Three spinless fermions on a ring with a barrier

Three spinless fermions (ħ = m = 1) move in the continuum on a ring of circumference 8, with −4 ≤ x ≤ 4, in the potential v(x) = 0.5χ[−0.25, 0.25], where χ is 1 on its interval and 0 elsewhere. They have the Rydberg-dressed repulsion w(r) = 1/[1 + (r/2)⁶] along the chord r = (8/π)|sin(πΔx/8)|. E is the lowest level without flux. What does a flux Φ of half a quantum do?

Bounds, including those on w and one-particle levels, are rounded outwards (lower ones down, upper ones up). Tabulated gaps come from the printed numbers.

The lowest one-particle levels are:
Φ | orbital | free wavenumber | energy to first order in v | certified at least
0 | 1 | 0 | 0 + 0.031 | 0.023
0 | 2, 3 | ±(1/4)π | 0.308 + 0.031 ± 0.030 | 0.309, 0.368
0 | 4, 5 | ±(1/2)π | 1.234 + 0.031 ± 0.028 | 1.236, 1.294
½ | 1, 2 | ±(1/8)π | 0.077 + 0.031 ± 0.031 | 0.077, 0.130
½ | 3, 4 | ±(3/8)π | 0.694 + 0.031 ± 0.029 | 0.695, 0.754
Dropping w gives E ≥ 0.023 + 0.309 + 0.368 = 0.700, and w ≥ w(8/π) ≥ 0.190 for each of three pairs raises that to 1.270.

A preliminary trial state gives E ≤ 2.12. Bazley's inequality w ≥ P[P(w + c)⁻¹P]⁻¹P − c holds for any projection P and shift c > 0. If P keeps the orbital products with energy under the cutoff 2.12 + 3c, all others stay at or above 2.12, and a finite matrix gives the bound. Projected singly, the pairs in the orbitals (1,2,3), even or odd under exchange, would trade means for harmonic means:
pair | number | ⟨w⟩ | 1/⟨1/(w + 0.3)⟩ − 0.3
(1,2) odd | 1 | 0.627 − 0.233 ≈ 0.394 | 0.332
(1,3) odd | 1 | 0.621 − 0.209 ≈ 0.412 | 0.344
(2,3) odd | 1 | 0.635 + 0.002 ≈ 0.637 | 0.557
First order is about 0.700 + 0.394 + 0.412 + 0.637 ≈ 2.143. The cutoff 3.02 keeps ten states and gives 2.109. The best trial state's main configurations in the first eight orbitals have these uncertified weights.
orbitals | energy | in that matrix's lowest state | in the best trial state
(1,2,3) | 0.023 + 0.309 + 0.368 = 0.700 | 0.9854 | 0.9870
(1,4,5) | 0.023 + 1.236 + 1.294 = 2.553 | 0.0139 | 0.0121
(1,3,4) | 0.023 + 0.368 + 1.236 = 1.627 | 0.0006 | 0.0005
all others | – | 0.0001 | 0.0004

Rayleigh–Ritz gives upper bounds, and gaps are relative to w's effect, 1.42.
c | cutoff | states | lower | upper | gap | time
0.3 | 3.02 | 10 | 2.1094 | 2.1166 | 0.51% | 30 ms
1 | 5.12 | 28 | 2.1130 | 2.1157 | 0.19% | 30 ms
3 | 11.12 | 112 | 2.115010 | 2.115055 | 0.0032% | 30 ms
7 | 23.12 | 374 | 2.1150359 | 2.1150421 | 0.00044% | 80 ms
So 2.1150359 ≤ E ≤ 2.1150421. Even without w, the enclosures of the orbital energies would leave a gap of 5.3×10⁻⁶. The trial state has ⟨Σw⟩ ≈ 1.39 and largest natural occupations 1.000, 0.988, 0.988, 0.012.

The same method encloses the other state.
state | bound without w | main orbitals and weight | lower | upper | minus E
lowest level at Φ = ½ | 0.902 | (1,2,3), 99% | 2.3119828 | 2.3119872 | [0.1969407, 0.1969513]
The flux raises the ground state by between 0.1969407 and 0.1969513.

Other repulsions give:
w | ground state at Φ = 0 | at Φ = ½ | shift
0.1/[1 + (r/2)⁶] | [0.84520, 0.84522] | [1.04660, 1.04662] | [0.20138, 0.20142]
0.25/[1 + (r/2)⁶] | [1.05994, 1.05996] | [1.26051, 1.26052] | [0.20055, 0.20058]
0.5/[1 + (r/2)⁶] | [1.41482, 1.41483] | [1.61407, 1.61409] | [0.19924, 0.19927]
1.5/[1 + (r/2)⁶] | [2.80496, 2.80498] | [2.99992, 2.99993] | [0.19494, 0.19497]